Lower bounds from spin-reflection positivity for a C₁₂H₁₂ non-Kekulé diradical with one hexagon in the Hubbard model

The molecule is C₁₂H₁₂, with the SMILES [CH2]c1cc(C=C)cc([CH2])c1C=C. Its 12 carbons, numbered in that order, have one π orbital each, and the 12 bonds are 1–2–3–4–5–6, 7–8–9, 10–11–12, 2–10, 4–7 and 8–10. The Hamiltonian is H = −t Σ hᵢⱼ + U Σ nᵢ↑nᵢ↓, where hᵢⱼ = Σσ (c†ᵢσ cⱼσ + h.c.) hops along a bond. Here t = 1 and U = 4, so energies are in units of t.

E(M) is the lowest energy of this finite lattice model with 12 π electrons and Sᶻ = M, that is, with total spin at least M. We certify these energies and the spin gap.

Bounds are rounded outwards (lower ones down, upper ones up), unless marked ≈. Differences and percentages come from the printed numbers, and errors marked < are rounded up.

Atoms 1, 3, 5, 7, 9, 10 and 12 form one sublattice, against five in the other, and we start from half the difference, M = 1. Exchange particles and holes for the down spins, with a sign on one sublattice. A state becomes a 792×792 matrix W, indexed by the occupations a of seven up electrons and b of seven down holes. H acts as L(W) = TW + WT + D∘W, where T is the spinless hopping, ∘ multiplies entries, and D(a, b) = 28 − 4a·b. The cross term is minus a Gram matrix.

Replacing a Hermitian W by |W| can't raise that term and changes no other, so some lowest state has W₀ ⪰ 0 (Lieb). If W ≻ 0 and L(W) ⪰ eW, then E(1) tr(W₀W) = tr(W₀L(W)) ≥ e tr(W₀W). This matrix form of Barta's bound needs only 792×792 factorizations for 627,264 amplitudes. The Hückel levels are ±2.338, ±1.707, ±1.414, ±1.096, ±0.647 and 0 (twice). W = 1 has L(W) = 2T, so the lowest seven give e ≈ 2×(−7.202) = −14.404. The best determinant found gives −5.53585 and a converged Lanczos vector −6.68643. Errors below are measured from the latter, as shares of the correlation energy between the two, 1.15058.

The matrix exp(−βT) is a projected spin-density-wave state, and multiplying its entries by exp(−gD), a Gutzwiller factor, keeps it positive. With tr W² = 1 and δ = 10⁻⁷ added to the diagonal, the largest e and the Rayleigh quotient bracket E(1) (a dash is below −100):

β | g = 0 | g = 0.05 | g = 0.1 | g = 0.2 | g = 0.3
0.3 | [−8.7, −4.9] | [−9.4, −4.4] | [−10.1, −3.9] | [−11.2, −2.9] | [−12.1, −2.0]
0.5 | [−21, −5.6] | [−8.0, −5.6] | [−8.4, −5.3] | [−9.8, −4.2] | [−11.0, −3.1]
0.7 | [−62, −5.5] | [−18, −5.93] | [−7.60, −5.94] | [−8.8, −5.1] | [−10.1, −4.0]
1.5 | [–, −4.1] | [−54, −5.3] | [−20, −6.08] | [−9.1, −6.32] | [−9.2, −5.4]
3 | [–, −3.3] | [−71, −4.7] | [−33, −5.69] | [−18, −6.34] | [−13.7, −5.74]
10 | [–, −3.1] | [–, −4.5] | [–, −5.5] | [–, −6.25] | [–, −5.72]

The best lower bound here, at β = 0.7 and g = 0.1, errs by 79%, and the best upper bound, at β = 3 and g = 0.2, by 30%. The latter state's own lower bound is worse than that of W = 1. Lanczos vectors grown from W = 1 needn't be positive, so δ is tuned for their lower bounds.

steps | least eigenvalue of W | δ | E(1) ≥ | error | E(1) ≤ | error
4 | −0.02 | 0.1 | −9.89 | 278% | −5.481 | 105%
8 | −0.008 | 0.1 | −8.84 | 187% | −6.378 | 27%
12 | −0.01 | 0.3 | −11.24 | 396% | −6.612 | 6.5%
16 | −0.006 | 0.1 | −11.13 | 386% | −6.674 | 1.1%
24 | −9×10⁻⁵ | 0.001 | −8.29 | 139% | −6.68621 | 0.019%
32 | 9×10⁻⁷ | 10⁻⁴ | −7.20 | 45% | −6.68643 | <0.0009%

After 103 Lanczos steps, W's eigenvalues begin 0.736, 0.294, 0.263, 0.193 and 0.186. With δ = 10⁻⁹ it proves −6.68645 ≤ E(1) ≤ −6.68643, in 8.7 s. Other sectors go the same way.

M | size of W | free electrons | E(M) ≥ | E(M) ≤ | E(M) − E(M − 1)
0 | 924 | −14.404 | −6.6865 | −6.6864 | –
1 | 792 | −14.404 | −6.6865 | −6.6864 | [−0.0001, 0.0001]
2 | 495 | −13.110 | −6.1050 | −6.1049 | [0.5814, 0.5816]
3 | 220 | −10.918 | −5.1023 | −5.1022 | [1.0026, 1.0028]
4 | 66 | −8.090 | −3.7942 | −3.7941 | [1.3080, 1.3082]
5 | 12 | −4.676 | −2.1015 | −2.1014 | [1.6926, 1.6928]
6 | 1 | 0.000 | 0.0000 | 0.0000 | [2.1014, 2.1015]

So E(1) belongs to a triplet, no state lies more than 0.0001 below it, and the lowest state of higher spin is 0.5814 to 0.5816 above it, against 1.294 for free electrons.